Rydberg blockade on a 5×4 array, at detuning Δ = 1.5

20 atoms sit on a square grid of spacing 1:
  1  2  3  4
  5  6  7  8
  9 10 11 12
 13 14 15 16
 17 18 19 20
A radius of 1.6 blockades 55 pairs. No such pair may be doubly excited. In units of half the Rabi frequency, H = −Σ σˣᵢ − Δk on the allowed configurations, where k counts excited atoms and Δ = 1.5. Bound the lowest energy E₀.

Bounds, including those on Hψ/ψ, ⟨k⟩ and the cliques' levels, are rounded outwards (lower ones down, upper ones up). Widths come from the printed bounds.

Keeping the blockade only inside the cliques {1,2}, {3,4,7,8}, {5,6,9,10}, {11,12,15,16}, {13,14,17,18}, {19,20} enlarges the space, which can only lower the energy. Each clique is then a superatom whose drive grows as √size, with lowest level −(1.5 + √(2.25 + 4×4))/2 > −2.887 and −(1.5 + √(2.25 + 4×2))/2 > −2.351, so E₀ ≥ −4×2.887 − 2×2.351 = −16.25.

Off-diagonal elements are ≤ 0, so E₀ ≥ min Hψ/ψ for any ψ > 0 (Barta). The N(k) configurations with k excitations leave at most F(k) atoms free to be excited. Take ψ = 0.82ᵏ. Then Hψ/ψ (last column) is lowest for an excited set that leaves the most free:
k | N | such a set | its free atoms | F | −k/0.82 − 1.5k − 0.82F ≥
0 | 1 | {} | {1…20} | 20 | −16.4
1 | 20 | {1} | {3,4,7…20} | 16 | −15.84
2 | 135 | {1,3} | {9…20} | 12 | −15.28
3 | 382 | {1,9,17} | {3,4,7,8,11,12,15,16,19,20} | 10 | −16.36
4 | 454 | {1,3,9,17} | {11,12,15,16,19,20} | 6 | −15.8
5 | 194 | {1,3,9,11,17} | {19,20} | 2 | −15.24
6 | 27 | {1,3,9,11,17,19} | {} | 0 | −16.32
So this ψ gives E₀ ≥ −16.40. From above, ψ = 0.95ᵏ weights the rows by N×0.9025ᵏ ≈ 1, 18.1, 110, 281, 301, 116, 14.6. The unrounded weights give ⟨k⟩ ≥ 3.508, so E₀ ≤ −(1.5 + 2/0.95)⟨k⟩ ≤ −12.64.

Now let ψ be any function of k. Barta gives E₀ ≥ −15.77 if every ratio r(k) = ψ(k+1)/ψ(k) has F(k)r(k) ≤ 15.77 − 1.5k − k/r(k−1). Rounding each down:
  r(0) = 15.77/20 → 0.788
  r(1) = (15.77 − 1.5 − 1/0.788)/16 → 0.812
  r(2) = (15.77 − 3 − 2/0.812)/12 → 0.858
  r(3) = (15.77 − 4.5 − 3/0.858)/10 → 0.777
  r(4) = (15.77 − 6 − 4/0.777)/6 → 0.77
  r(5) = (15.77 − 7.5 − 5/0.77)/2 → 0.888
and finally 15.77 − 9 − 6/0.888 ≈ 0.013 ≥ 0. This is a tridiagonal eigenproblem with squared off-diagonals (k+1)F(k) = 20, 32, 36, 40, 30, 12. Rayleigh's upper bound replaces F(k) by its mean (k+1)N(k+1)/N(k), giving 20, 2²×135/20 ≈ 27.0, 3²×382/135 ≈ 25.5, 4²×454/382 ≈ 19.0, 5²×194/454 ≈ 10.7, 6²×27/194 ≈ 5.01.

Or each excited atom brings its own factor:
atoms | neighbours | factor | true occupation ≈
1, 4, 17, 20 | 1: {2,5,6} | 0.97 | 0.51
2, 3, 18, 19 | 2: {1,3,5,6,7} | 0.97 | 0.19
5, 8, 13, 16 | 5: {1,2,6,9,10} | 0.44 | 0.01
9, 12 | 9: {5,6,10,13,14} | 0.97 | 0.49
6, 7, 14, 15 | 6: {1,2,3,5,7,9,10,11} | 0.44 | 0.01
10, 11 | 10: {5,6,7,9,11,13,14,15} | 0.97 | 0.18
Of the 1213 configurations, none is worse than the first of these three:
  {1,3,9,11,17,19} excited, none free: −9 − 6/0.97 ≥ −15.186
  {1,3,9,12,17,19} excited, none free: −9 − 6/0.97 ≥ −15.186
  {1,4,9,11,17,19} excited, none free: −9 − 6/0.97 ≥ −15.186
So E₀ ≥ −15.186, against −16.40 with one factor.

Barta's and Rayleigh's bounds, each optimized separately, with parameters counted after symmetry and widths relative to the 4.7642 that driving provably gains below −9:
  ψ(k), from the two tridiagonal eigenvalues (6 parameters): [−15.7665, −12.7851], 63%
  a factor per excited atom (6 parameters): [−15.1667, −13.7008], 31%
  × a function of k (11 parameters): [−14.7544, −13.7083], 22%
  × a factor per free atom (16 parameters, 0.2 s): [−14.0411, −13.7576], 6.0%
  × pair factors at distance 2 in the blockade graph (32 parameters, 0.3 s): [−13.9152, −13.7602], 3.3%
  eigenvector (all 1213 configurations): [−13.7643, −13.7642]

Eigenvectors also give E₀ ≥ −12.7474 at Δ = 1.25 and −14.849 at 1.75. By concavity in Δ, the ground state's ⟨k⟩ lies between 4(13.7642 − 12.7474) = 4.0672 and 4(14.849 − 13.7642) = 4.3392.